Bounds on CHeH⁷⁺ (line with spacings R and 3R/2, R = 0.8 bohr) carried over from other molecules

Two electrons move in the continuum around fixed nuclei: C, He and H lie on a line in that order, with spacings R and 3R/2, where R = 0.8. In atomic units Ĥ = h₁ + h₂ + 1/r₁₂, with h = −∇²/2 − 6/r_C − 2/r_He − 1/r_H. Energies omit the nuclear repulsion, 12/0.8 + 2/1.2 + 6/2 ≈ 19.667. The point group is C∞v, of whose rotations about the z axis only multiples of 45° are used to sort the states. How well do certified results for other charges and sizes bound the energy E of its lowest singlet and triplet, with no new integral?

Bounds are rounded outwards (lower ones down, upper ones up), with L/κ and its weighted sum rounded down and the cost of missing charge up. Percentages come from the printed numbers.

Let another molecule have the certified lower bound L, and fit on some of these centres when enlarged κ times. Scaling gives κT − ΣZ/r + 1/r₁₂ ≥ L/κ with its charges Z, where T is the kinetic energy. From a library of solved molecules of comparable charge and size, a linear program picks some, with weights w that use no more repulsion than Ĥ has (Σw ≤ 1), and leave a share t = 1 − Σwκ ≥ 0 of T. If charges totalling z are missing once w is rounded down, they and tT are bounded like a hydrogenic atom, which costs z²/t for singlets and 5z²/(8t) for triplets. Then E is at least Σ wL/κ less that cost. Each row names a molecule, its charges and the centres that it is put on, and κ is the first two centres' distance here over that in the molecule (rounded up if irrational).

singlets of diatomics | L | κ | Z at C | Z at He | Z at H | L/κ | w
BeHe⁴⁺ (4, 2) on C, He | −16.921 | 0.8/1.25 = 0.64 | 4 | 2 | 0 | −26.440 | 0.25
BeHe⁴⁺ (4, 2) on C, H | −14.991 | 2/3 = 2/3 | 4 | 0 | 2 | −22.487 | 1/14
BLi⁶⁺ (5, 3) on C, H | −24.434 | 2/2.5 = 0.8 | 5 | 0 | 3 | −30.543 | 2/7
OLi⁹⁺ (8, 3) on C, He | −69.275 | 0.8/0.6 = 4/3 | 8 | 3 | 0 | −51.957 | 11/49
FB¹²⁺ (9, 5) on C, He | −96.031 | 0.8/0.5 = 1.6 | 9 | 5 | 0 | −60.020 | 8/49
weighted sum |  | 1221/1225 | 293/49 | 195/98 | 1 | −38.4058 | 195/196

With z = 1/49 + 1/98 and t = 4/1225, E ≥ −38.4058 − 0.2870 = −38.6928.

singlets of up to three centres | L | κ | Z at C | Z at He | Z at H | L/κ | w
BeH₂⁴⁺ (4, 1, 1) on C, He, H | −15.913 | 0.8/1.25 = 0.64 | 4 | 1 | 1 | −24.865 | 5/24
BHeH⁶⁺ (5, 1, 2) on C, He, H | −25.651 | 0.8/1 = 0.8 | 5 | 1 | 2 | −32.064 | 1/3
BHeH⁶⁺ (5, 2, 1) on C, He, H | −26.893 | 0.8/1 = 0.8 | 5 | 2 | 1 | −33.617 | 0.125
OLi⁹⁺ (8, 3) on C, He | −69.275 | 0.8/0.6 = 4/3 | 8 | 3 | 0 | −51.957 | 0.125
FBe¹¹⁺ (9, 4) on C, He | −91.814 | 0.8/0.5 = 1.6 | 9 | 4 | 0 | −57.384 | 5/24
weighted sum |  | 1 | 6 | 2 | 1 | −38.5200 | 1

No charge is missing, so E ≥ −38.5200. From above, the library's best singlet trial function for this shape, that of BeH₂⁴⁺ (4, 1, 1) on C, He, H, with κ = 0.64, has T ≤ 13.611, 1/r₁₂ ≤ 2.184 and Σ1/r ≥ 7.357 at C, 1.632 at He and 0.644 at H, so E ≤ 13.611/0.64² + (2.184 − 6·7.357 − 2·1.632 − 0.644)/0.64 ≤ −38.435.

triplets of diatomics | L | κ | Z at C | Z at He | Z at H | L/κ | w
BHe⁵⁺ (5, 2) on C, H | −17.010 | 2/2.5 = 0.8 | 5 | 0 | 2 | −21.263 | 0.5
BLi⁶⁺ (5, 3) on C, He | −23.838 | 0.8/1 = 0.8 | 5 | 3 | 0 | −29.798 | 0.25
FB¹²⁺ (9, 5) on C, He | −77.693 | 0.8/0.5 = 1.6 | 9 | 5 | 0 | −48.559 | 0.25
weighted sum |  | 1 | 6 | 2 | 1 | −30.2208 | 1

No charge is missing, so E ≥ −30.2208.

triplets of up to three centres | L | κ | Z at C | Z at He | Z at H | L/κ | w
BHeH⁶⁺ (5, 1, 2) on C, He, H | −19.183 | 0.8/1 = 0.8 | 5 | 1 | 2 | −23.979 | 0.25
BHeH⁶⁺ (5, 2, 1) on C, He, H | −21.118 | 0.8/1 = 0.8 | 5 | 2 | 1 | −26.398 | 0.5
FLi¹⁰⁺ (9, 3) on C, He | −64.218 | 0.8/0.5 = 1.6 | 9 | 3 | 0 | −40.137 | 0.25
weighted sum |  | 1 | 6 | 2 | 1 | −29.2280 | 1

No charge is missing, so E ≥ −29.2280. From above, the library's best triplet trial function for this shape, that of BHeH⁶⁺ (5, 2, 1) on C, He, H, with κ = 0.8, has T ≤ 16.401, 1/r₁₂ ≤ 1.022 and Σ1/r ≥ 6.153 at C, 3.372 at He and 1.029 at H, so E ≤ 16.401/0.8² + (1.022 − 6·6.153 − 2·3.372 − 1.029)/0.8 ≤ −28.959.

Solving this system directly shows the losses. In brackets is each bound's distance from the direct upper bound, relative to the ionization energy (the ion's ground energy, from a separate trial function, less this level's upper bound: −21.024 + 38.469 = 17.445 for ¹Σ⁺, −21.024 + 29.080 = 8.056 for ³Σ⁺):

spin | direct enclosure | direct, without electron repulsion | carried lower bounds | carried upper bound
singlet | [−38.4697605, −38.4697299] | −42.070 (21%) | −38.6928 (1.3%), −38.5200 (0.29%) | −38.435 (0.20%)
triplet | [−29.080763, −29.080519] | −30.390 (16%) | −30.2208 (14%), −29.2280 (1.8%) | −28.959 (1.5%)

The carried bounds alone put the triplet at least 9.2070 above the singlet.